Testing seven moments of two qubits

X, Y, Z are Pauli matrices. Does any state have these means?
  (a) ⟨X₁⟩ = −1, ⟨X₂⟩ = 0.8, ⟨Z₁⟩ = 0.1, ⟨Z₂⟩ = −0.8, ⟨X₁X₂⟩ = −0.8, ⟨Y₁Y₂⟩ = 0, ⟨Z₁Z₂⟩ = 0.1
  (b) ⟨X₁⟩ = −0.8, ⟨X₂⟩ = −0.8, ⟨Z₁⟩ = 0, ⟨Z₂⟩ = 0, ⟨X₁X₂⟩ = 1, ⟨Y₁Y₂⟩ = 0.6, ⟨Z₁Z₂⟩ = −0.6
  (c) ⟨X₁⟩ = 0.8, ⟨X₂⟩ = 1, ⟨Z₁⟩ = 0.4, ⟨Z₂⟩ = 0, ⟨X₁X₂⟩ = 0.8, ⟨Y₁Y₂⟩ = −0.2, ⟨Z₁Z₂⟩ = 0.1
  (d) ⟨X₁⟩ = 0.8, ⟨X₂⟩ = 0.1, ⟨Z₁⟩ = −0.1, ⟨Z₂⟩ = −0.9, ⟨X₁X₂⟩ = −0.1, ⟨Y₁Y₂⟩ = −0.6, ⟨Z₁Z₂⟩ = 0

(a) For A = x₁ + x₂·X₂ + x₃·X₁X₂ + x₄·iY₁X₂ + x₅·Y₁Y₂ with real x, every state has ⟨A†A⟩ = xᵀMx ≥ 0. Here Mᵢⱼ is the real part of ⟨Oᵢ†Oⱼ⟩, for the operators O in A:
  M₁₁ = 1; M₁₂ = ⟨X₂⟩; M₁₃ = ⟨X₁X₂⟩; M₁₄ = 0; M₁₅ = ⟨Y₁Y₂⟩
  M₂₂ = 1; M₂₃ = ⟨X₁⟩; M₂₄ = 0; M₂₅ = 0
  M₃₃ = 1; M₃₄ = −⟨Z₁⟩; M₃₅ = −⟨Z₁Z₂⟩
  M₄₄ = 1; M₄₅ = ⟨Z₂⟩
  M₅₅ = 1
With the given numbers, M = [[1, 0.8, −0.8, 0, 0], [0.8, 1, −1, 0, 0], [−0.8, −1, 1, −0.1, −0.1], [0, 0, −0.1, 1, −0.8], [0, 0, −0.1, −0.8, 1]]. No principal 2 × 2 minor is negative. Completing squares,
  10xᵀMx = (2/5)(5x₁ + 4x₂ − 4x₃)² + (18/5)(x₂ − x₃)² + (1/10)(−x₃ + 10x₄ − 8x₅)² + (9/10)(−x₃ + 2x₅)² − x₃².

The squared forms are independent, so a negative coefficient makes xᵀMx negative for some x, and no state has these means. For example, A = 2X₂ + 2X₁X₂ + iY₁X₂ + Y₁Y₂ demands 10 + 8⟨X₁⟩ − 4⟨Z₁⟩ − 4⟨Z₁Z₂⟩ + 2⟨Z₂⟩ ≥ 0, but 10 + 8·(−1) − 4·0.1 − 4·0.1 + 2·(−0.8) = −0.4.

(b) With the given numbers, M = [[1, −0.8, 1, 0, 0.6], [−0.8, 1, −0.8, 0, 0], [1, −0.8, 1, 0, 0.6], [0, 0, 0, 1, 0], [0.6, 0, 0.6, 0, 1]]. Completing squares,
  5xᵀMx = 5x₄² + (1/5)(−4x₁ + 5x₂ − 4x₃)² + (1/5)(3x₁ + 3x₃ + 5x₅)².

No square has a negative coefficient, which proves nothing by itself. But the means are those of |↑↑⟩ − 2|↑↓⟩ − 2|↓↑⟩ + |↓↓⟩ (with Z = 1 on ↑), of squared norm 10.

(c) With the given numbers, M = [[1, 1, 0.8, 0, −0.2], [1, 1, 0.8, 0, 0], [0.8, 0.8, 1, −0.4, −0.1], [0, 0, −0.4, 1, 0], [−0.2, 0, −0.1, 0, 1]]. Completing squares,
  10xᵀMx = (2/5)(−2x₃ + 5x₄)² + (2/5)(5x₁ + 5x₂ + 4x₃)² + (1/2)(2x₃ − x₅)² + (1/38)(−4x₁ + 19x₅)² − (8/19)x₁².

No state has these means: A = 3 − 3X₂ + Y₁Y₂ demands 19 − 18⟨X₂⟩ + 6⟨Y₁Y₂⟩ ≥ 0, but 19 − 18 + 6·(−0.2) = −0.2.

(d) With the given numbers, M = [[1, 0.1, −0.1, 0, −0.6], [0.1, 1, 0.8, 0, 0], [−0.1, 0.8, 1, 0.1, 0], [0, 0, 0.1, 1, −0.9], [−0.6, 0, 0, −0.9, 1]]. Completing squares,
  10xᵀMx = (1/10)(x₁ + 10x₂ + 8x₃)² + (1/10)(x₃ + 10x₄ − 9x₅)² + (1/190)(−60x₁ + 9x₃ + 19x₅)² + (1/27740)(99x₁ + 292x₃)² − (2745/292)x₁².

No state has these means: A = 1 + 2iY₁X₂ + 2Y₁Y₂ demands 9 + 4⟨Y₁Y₂⟩ + 8⟨Z₂⟩ ≥ 0, but 9 + 4·(−0.6) + 8·(−0.9) = −0.6.